Replacing the long-range repulsion in a C₁₀H₁₀ hydrocarbon with one hexagon by a short-range lower bound

The molecule is C₁₀H₁₀, with the SMILES C=CC1=CC=CC(=C)C1=C. Its 10 carbons, numbered in that order, have one π orbital each, and the 10 bonds are 1–2–…–8, 9–10, 3–9 and 7–9. The Hamiltonian is H = −t Σ hᵢⱼ + U Σ nᵢ↑nᵢ↓ + Σ Vᵢⱼ(nᵢ − 1)(nⱼ − 1), where hᵢⱼ = Σσ (c†ᵢσ cⱼσ + h.c.) hops along a bond. Here t = 2.4 eV and U = 11.26 eV. The geometry is idealized as flat, with bonds of 1.4 Å, regular rings, radial bonds from the rings and 120° angles in the chains; 1–2–3–9 is trans. The last sum has each pair of atoms once. At r Å apart, Vᵢⱼ is Ohno's form U/√(1 + (Ur/14.4)²) rounded to 0.01 eV, which at the shortest distances gives 7.59 eV at 1.40 Å, 5.25 eV at 2.425 Å and 4.68 eV at 2.80 Å.

E₀ is the lowest energy of this finite Pariser–Parr–Pople model with 10 π electrons. How much of the repulsion can a short-range model keep, while staying below it as an operator?

Bounds are rounded outwards (lower ones down, upper ones up), and the uniform repulsion W is rounded down. Errors come from the printed numbers.

Up to one-body terms the repulsion is ½Σᵢⱼ Vᵢⱼnᵢnⱼ, with Vᵢᵢ = U. Some of its rows are:
atom 1: 11.26, 7.59, 5.25, 4.68, 3.28, 2.77, 2.87, 2.31, 3.67, 3.28
atom 2: 7.59, 11.26, 7.59, 5.25, 3.67, 3.28, 3.67, 2.87, 5.25, 4.68
atom 3: 5.25, 7.59, 11.26, 7.59, 5.25, 4.68, 5.25, 3.67, 7.59, 5.25
atom 4: 4.68, 5.25, 7.59, 11.26, 7.59, 5.25, 4.68, 3.28, 5.25, 3.67
atom 5: 3.28, 3.67, 5.25, 7.59, 11.26, 7.59, 5.25, 3.67, 4.68, 3.28
atom 6: 2.77, 3.28, 4.68, 5.25, 7.59, 11.26, 7.59, 5.25, 5.25, 3.67
atom 7: 2.87, 3.67, 5.25, 4.68, 5.25, 7.59, 11.26, 7.59, 7.59, 5.25
atom 8: 2.31, 2.87, 3.67, 3.28, 3.67, 5.25, 7.59, 11.26, 5.25, 4.68

Put xᵢ = nᵢ − 1, so that Σxᵢ = 0; all eigenvalues below are on such neutral vectors. If V − W is positive semidefinite on them, dropping ½x·(V − W)x can only lower the energy. This is Onsager's argument, and it leaves the repulsion W and a one-body potential. The simpler model's ground state, tried in the full H, also gives an upper bound. A uniform on-site W can be as large as V's least eigenvalue, 1.640 eV, whose charge pattern is (0.09, −0.22, 0.48, −0.31, 0.25, −0.27, 0.42, −0.12, −0.51, 0.18). With W = 1.64 eV, the dropped term's mean in H's numerical ground state is spread over V's eigenvectors as follows.

eigenvalue v | ⟨x²⟩ along it | ½(v − 1.64)⟨x²⟩
1.640 | 0.7452 | 0.000
2.335 | 0.6075 | 0.211
2.609 | 0.6003 | 0.291
3.596 | 0.5493 | 0.537
4.978 | 0.4020 | 0.671
5.549 | 0.2878 | 0.563
8.218 | 0.1667 | 0.548
11.982 | 0.1273 | 0.658
15.405 | 0.0706 | 0.486

A small semidefinite program then chooses, for each of three ranges, a W that is positive semidefinite on neutral vectors and makes that mean nearly least, and V − W ⪰ 0 is checked exactly after rounding. The table has each entry where some W isn't 0.

atom or pair | V | W on-site | W up to one bond | W up to two bonds
1 | 11.26 | 5.09 | 6.14 | 6.32
2 | 11.26 | 0.67 | 5.15 | 4.66
3 | 11.26 | 1.45 | 4.09 | 5.44
4 | 11.26 | 1.58 | 4.65 | 5.08
5 | 11.26 | 1.85 | 6.22 | 6.28
6 | 11.26 | 2.96 | 5.10 | 6.48
7 | 11.26 | −0.01 | 3.91 | 5.06
8 | 11.26 | 5.02 | 4.63 | 6.30
9 | 11.26 | 0.87 | 4.32 | 4.92
10 | 11.26 | 4.22 | 5.67 | 5.16
1–2 | 7.59 | 0 | 2.42 | 2.11
2–3 | 7.59 | 0 | 1.37 | 2.11
3–4 | 7.59 | 0 | 1.36 | 1.72
3–9 | 7.59 | 0 | 1.41 | 2.29
4–5 | 7.59 | 0 | 2.29 | 2.37
5–6 | 7.59 | 0 | 2.51 | 2.81
6–7 | 7.59 | 0 | 1.47 | 2.38
7–8 | 7.59 | 0 | 1.20 | 2.35
7–9 | 7.59 | 0 | 1.36 | 1.56
9–10 | 7.59 | 0 | 1.67 | 1.70
1–3 | 5.25 | 0 | 0 | 0.61
2–4 | 5.25 | 0 | 0 | −0.04
2–9 | 5.25 | 0 | 0 | 0.47
3–5 | 5.25 | 0 | 0 | 0.29
3–7 | 5.25 | 0 | 0 | 0.33
3–10 | 5.25 | 0 | 0 | 0.84
4–6 | 5.25 | 0 | 0 | 0.47
4–9 | 5.25 | 0 | 0 | 0.36
5–7 | 5.25 | 0 | 0 | 0.33
6–8 | 5.25 | 0 | 0 | 1.20
6–9 | 5.25 | 0 | 0 | 0.31
7–10 | 5.25 | 0 | 0 | 0.07
8–9 | 5.25 | 0 | 0 | 0.09

Each interacting model's energy is certified by Barta's inequality in Lieb's cone of spin-reflection-positive states, in about 0.1 s. The best determinant found, which breaks spin symmetry with |n↑ − n↓| up to 0.64, gives −19.751 eV, which is 1.470 eV above the last row's upper bound. Errors are measured from that bound, as shares of this correlation energy.

W | largest eigenvalue of V − W | dropped term's mean in H's state | Σ⟨nᵢ↑nᵢ↓⟩ in the simpler model | E₀ ≥ | E₀ ≤ | lower bound's error
none (Hartree) | 15.41 | 6.882 | 2.50 | −29.802 | −19.198 | 584%
uniform on-site | 13.77 | 3.965 | 2.20 | −25.952 | −20.228 | 322%
on-site | 13.09 | 3.038 | 2.00 | −24.763 | −20.592 | 241%
up to one bond | 8.07 | 1.146 | 1.90 | −22.462 | −21.112 | 84%
up to two bonds | 6.62 | 0.656 | 1.84 | −21.925 | −21.168 | 48%
all of V | 0.00 | 0.000 | 1.78 | −21.222 | −21.221 | –

Cutting V off in the fluctuations x, while keeping the one-body potential, isn't safe. Taking U alone or U and the bonds' Vᵢⱼ as W leaves least eigenvalues of −9.62 and −10.78 eV in V − W, and gives energies of about −12.197 and −28.361 eV, the first of which is above E₀.